Anticommutation bounds for the XY model in a field on a 10-site fragment of the square lattice

With Pauli matrices X, Y, Z on 10 sites, H is the sum of
2XᵢXⱼ − YᵢYⱼ on i–j = 1–2, 2–5, 3–4, 3–6, 4–5, 4–7, 5–8, 6–7, 6–9, 7–8, 9–10
−Zᵢ on every site
Bound its lowest eigenvalue E₀.

Bounds, including those on the stars' eigenvalues, are rounded outwards (lower ones down, upper ones up). Percentages come from the printed bounds.

The 32 terms alone give E₀ ≥ −11×2 − 21×1 = −43. If strings P anticommute in pairs, (Σ cP)² = Σ c². Split H into such groups, and add up their minima:
  2X₁X₂ − Z₁ ≥ −√5
  −Y₁Y₂ + 2X₂X₅ − Z₂ ≥ −√6
  −Y₂Y₅ + 2X₄X₅ ≥ −√5
  2X₃X₄ − Y₄Y₇ − Z₄ ≥ −√6
  −Y₃Y₄ + 2X₃X₆ − Z₃ ≥ −√6
  −Y₃Y₆ + 2X₆X₇ ≥ −√5
  −Y₄Y₅ + 2X₅X₈ − Z₅ ≥ −√6
  2X₄X₇ − Y₇Y₈ − Z₇ ≥ −√6
  −Y₅Y₈ + 2X₇X₈ − Z₈ ≥ −√6
  −Y₆Y₇ + 2X₆X₉ − Z₆ ≥ −√6
  −Y₆Y₉ + 2X₉X₁₀ − Z₉ ≥ −√6
  −Y₉Y₁₀ − Z₁₀ ≥ −√2
So E₀ ≥ −3×√5 − 8×√6 − √2 ≥ −27.719.

Halving some terms between two groups does better:
  X₁X₂ − Y₂Y₅ − 0.5Z₂ ≥ −1.5
  X₁X₂ − Z₁ ≥ −√2
  −Y₁Y₂ + 2X₂X₅ − 0.5Z₂ ≥ −√5.25
  2X₃X₄ − Y₄Y₅ − Z₄ ≥ −√6
  −Y₃Y₄ + 2X₃X₆ − Z₃ ≥ −√6
  −Y₃Y₆ + 2X₆X₇ − Z₆ ≥ −√6
  2X₄X₅ − Y₅Y₈ − Z₅ ≥ −√6
  2X₄X₇ − Y₆Y₇ − 0.5Z₇ ≥ −√5.25
  −Y₄Y₇ + 2X₇X₈ − 0.5Z₇ ≥ −√5.25
  2X₅X₈ − Y₇Y₈ − Z₈ ≥ −√6
  2X₆X₉ − Y₉Y₁₀ − 0.5Z₉ ≥ −√5.25
  −Y₆Y₉ + X₉X₁₀ − 0.5Z₉ ≥ −1.5
  X₉X₁₀ − Z₁₀ ≥ −√2
So E₀ ≥ −2×1.5 − 2×√2 − 4×√5.25 − 5×√6 ≥ −27.242.

Or split H into stars, each with the field on a site and half of each of its bonds. Their lowest eigenvalues are at least −1.803 for {1,10}, −2.45 for {2,3,8,9} and −3.384 for {4,5,6,7}, so E₀ ≥ −26.942.

From above, take a stabilizer state with X₁X₂ = X₂X₅ = X₃X₄ = X₃X₆ = X₄X₅ = X₄X₇ = X₅X₈ = X₆X₉ = X₉X₁₀ = −1. Then X₆X₇ = X₃X₄·X₃X₆·X₄X₇ = −1 and X₇X₈ = X₄X₅·X₄X₇·X₅X₈ = −1. The other 21 terms average 0, as each anticommutes with one of these (Y₁Y₂ with X₂X₅, Y₂Y₅ with X₁X₂, Y₃Y₄ with X₃X₆, Y₃Y₆ with X₃X₄, Y₄Y₅ with X₂X₅, Y₄Y₇ with X₃X₄, Y₅Y₈ with X₂X₅, Y₆Y₇ with X₃X₆, …). So E₀ ≤ −11×2 = −22.

Diagonalization certifies −25.01954 ≤ E₀ ≤ −25.01953. Relative to that upper bound, the groups are 8.9% off, the stars 7.7% and the stabilizer state 12%. A moment bound minimizes ⟨H⟩ requiring only ⟨O†O⟩ ≥ 0, for O in the span of 1 and:
  the 30 single Paulis (80 moments after symmetry): E₀ ≥ −33.001, 32% off
  the 32 terms, knowing only which anticommute (Lovász): E₀ ≥ −26.865, 7.4% off
  the terms, with their true products (223 moments): E₀ ≥ −26.739, 6.9% off
  + all strings on a site or bond (743 moments, 0.2 s): E₀ ≥ −25.297, 1.1% off
  + products of touching terms (1330 moments, 1 s): E₀ ≥ −25.073, 0.21% off

Uncertified means of each type of term:
term | Lovász | last relaxation | a ground state
XX | −0.820 | −0.830 | −0.831
YY | 0.448 | 0.297 | 0.291
Z | 0.388 | 0.354 | 0.354